Necessary and sufficient conditions for the well r/(e^r − 1) to bind

In the continuum in three dimensions, H = −∇² − g v(r) (ħ = 1, mass ½), with v(r) = r/(e^r − 1). For angular momenta ℓ = 0, 1, 4, 5, 6, 7 and 12, bound the coupling at which the first bound state appears.

Bounds and their coefficients are rounded outwards (lower bounds down, sufficient couplings up). The table of lower bounds and the errors come from the printed numbers.

With t = ln r and λ = ℓ + ½, a sector binds exactly when some w(t), which stands for √r times the radial function, has ∫(w′² + λ²w²) dt < g∫q w² dt, where q = r²v. Hölder's inequality and the sharp Sobolev inequality on the line then require g^p I(p) ≥ C(2λ)^(2p−1), with I(p) = ∫q^p dt and C = p^p Γ(p)²/((p − 1)^(p−1) Γ(2p)) (Glaser–Martin–Grosse–Thirring). p = 1 is Bargmann's condition.

I(1) = ∫ r²/(e^r − 1) dr ≈ 2.40411, so g ≥ 0.83190λ
I(5/4) = ∫ r^(11/4) (1/(e^r − 1))^(5/4) dr ≈ 2.32245, so g ≥ 1.3140λ^(6/5)
I(3/2) = ∫ r^(7/2) (1/(e^r − 1))^(3/2) dr ≈ 2.29780, so g ≥ 1.4665λ^(4/3)
I(2) = ∫ r⁵/(e^r − 1)² dr ≈ 2.35016, so g ≥ 1.5064λ^(3/2)
I(3) = ∫ r⁸/(e^r − 1)³ dr ≈ 2.70133, so g ≥ 1.3864λ^(5/3)
I(4) = ∫ r¹¹/(e^r − 1)⁴ dr ≈ 3.30900, so g ≥ 1.2722λ^(7/4)
I(6) = ∫ r¹⁷/(e^r − 1)⁶ dr ≈ 5.43177, so g ≥ 1.1253λ^(11/6)
p → ∞ is Hardy's bound. q peaks at r ≈ 2.82, where dq/dr = 3r²/(e^r − 1) − r³e^r/(e^r − 1)² vanishes, and q ≤ 2931/2062 gives g ≥ 0.70351λ².

The resulting lower bounds on g are:
ℓ | p = 1 | 5/4 | 3/2 | 2 | 3 | 4 | 6 | ∞
0 | 0.415 | 0.571 | 0.5819 | 0.532 | 0.436 | 0.378 | 0.315 | 0.175
1 | 1.24 | 2.13 | 2.51 | 2.767 | 2.725 | 2.58 | 2.36 | 1.58
4 | 3.74 | 7.98 | 10.8 | 14.3 | 17.00 | 17.68 | 17.734 | 14.2
5 | 4.57 | 10.1 | 14.2 | 19.4 | 23.7 | 25.12 | 25.621 | 21.2
6 | 5.40 | 12.4 | 17.7 | 24.9 | 31.3 | 33.6 | 34.802 | 29.7
7 | 6.23 | 14.7 | 21.5 | 30.9 | 39.8 | 43.2 | 45.24 | 39.5
12 | 10.3 | 27.2 | 42.5 | 66.5 | 93.3 | 105 | 115.4 | 109.9

As v never rises, the s wave also needs √g ∫√v dr ≥ π/2 (Calogero–Cohn), and ∫√v dr ≈ 3.00050 gives g ≥ 0.274. Martin's s-wave condition is g² ∫v dr ∫r²v dr ≥ 1. Here ∫v dr = π²/6 ≈ 1.64493 and ∫r²v dr = π⁴/15 ≈ 6.49394, so g ≥ 0.305.

Any trial w gives a sufficient coupling, the left side's integral over the right's. Calogero's has a kink at r = R, and the Sobolev optimizers are smooth.
ℓ = 0: √min(r/R, R/r) with R = 2.5 gives 1/1.4827, or 0.675. √sech(ln(r/2.4)) gives (3π/8)/1.99808, or 0.5897.
ℓ = 1: min(r/R, R/r)^(3/2) with R = 2.7 gives 3/0.79042, or 3.80. sech(3 ln(r/2.6)/2) gives 4/1.41970, or 2.818.
ℓ = 4: min(r/R, R/r)^(9/2) with R = 2.8 gives 9/0.30700, or 29.4. sech⁵(9 ln(r/2.7)/10) gives (1536/77)/1.11314, or 17.921.
ℓ = 5: min(r/R, R/r)^(11/2) with R = 2.8 gives 11/0.25346, or 43.4. sech⁵(11 ln(r/2.7)/10) gives (512/21)/0.950067, or 25.663.
ℓ = 6: min(r/R, R/r)^(13/2) with R = 2.8 gives 13/0.21562, or 60.3. sech⁵(13 ln(r/2.7)/10) gives (6656/231)/0.825131, or 34.921.
ℓ = 7: min(r/R, R/r)^(15/2) with R = 2.8 gives 15/0.18751, or 80.0. sech⁸(15 ln(r/2.7)/16) gives (98304/2431)/0.886615, or 45.61.
ℓ = 12: min(r/R, R/r)^(25/2) with R = 2.8 gives 25/0.11327, or 221. sech⁸(25 ln(r/2.8)/16) gives (163840/2431)/0.560541, or 120.24.

A validated node count gives the true thresholds, and relative errors are measured from the middle of its interval. The table has them for the better upper bound and for the best finite p above. Its last columns share out the latter's loss, unless that is negligible, between the two inequalities, in the true state (uncertified).
ℓ | between | upper bound's error | p | its error | Hölder's share | Sobolev's
0 | 0.58786 and 0.58787 | 0.31% | 3/2 | 1.0% | 80% | 20%
1 | 2.8006 and 2.8007 | 0.62% | 2 | 1.2% | 67% | 33%
4 | 17.8299 and 17.8300 | 0.51% | 6 | 0.54% | 57% | 43%
5 | 25.6487 and 25.6488 | 0.056% | 6 | 0.11% | 69% | 31%
6 | 34.8738 and 34.8739 | 0.14% | 6 | 0.21% | 62% | 38%
7 | 45.505 and 45.506 | 0.23% | 6 | 0.58% | 56% | 44%
12 | 119.765 and 119.766 | 0.40% | 6 | 3.6% | 53% | 47%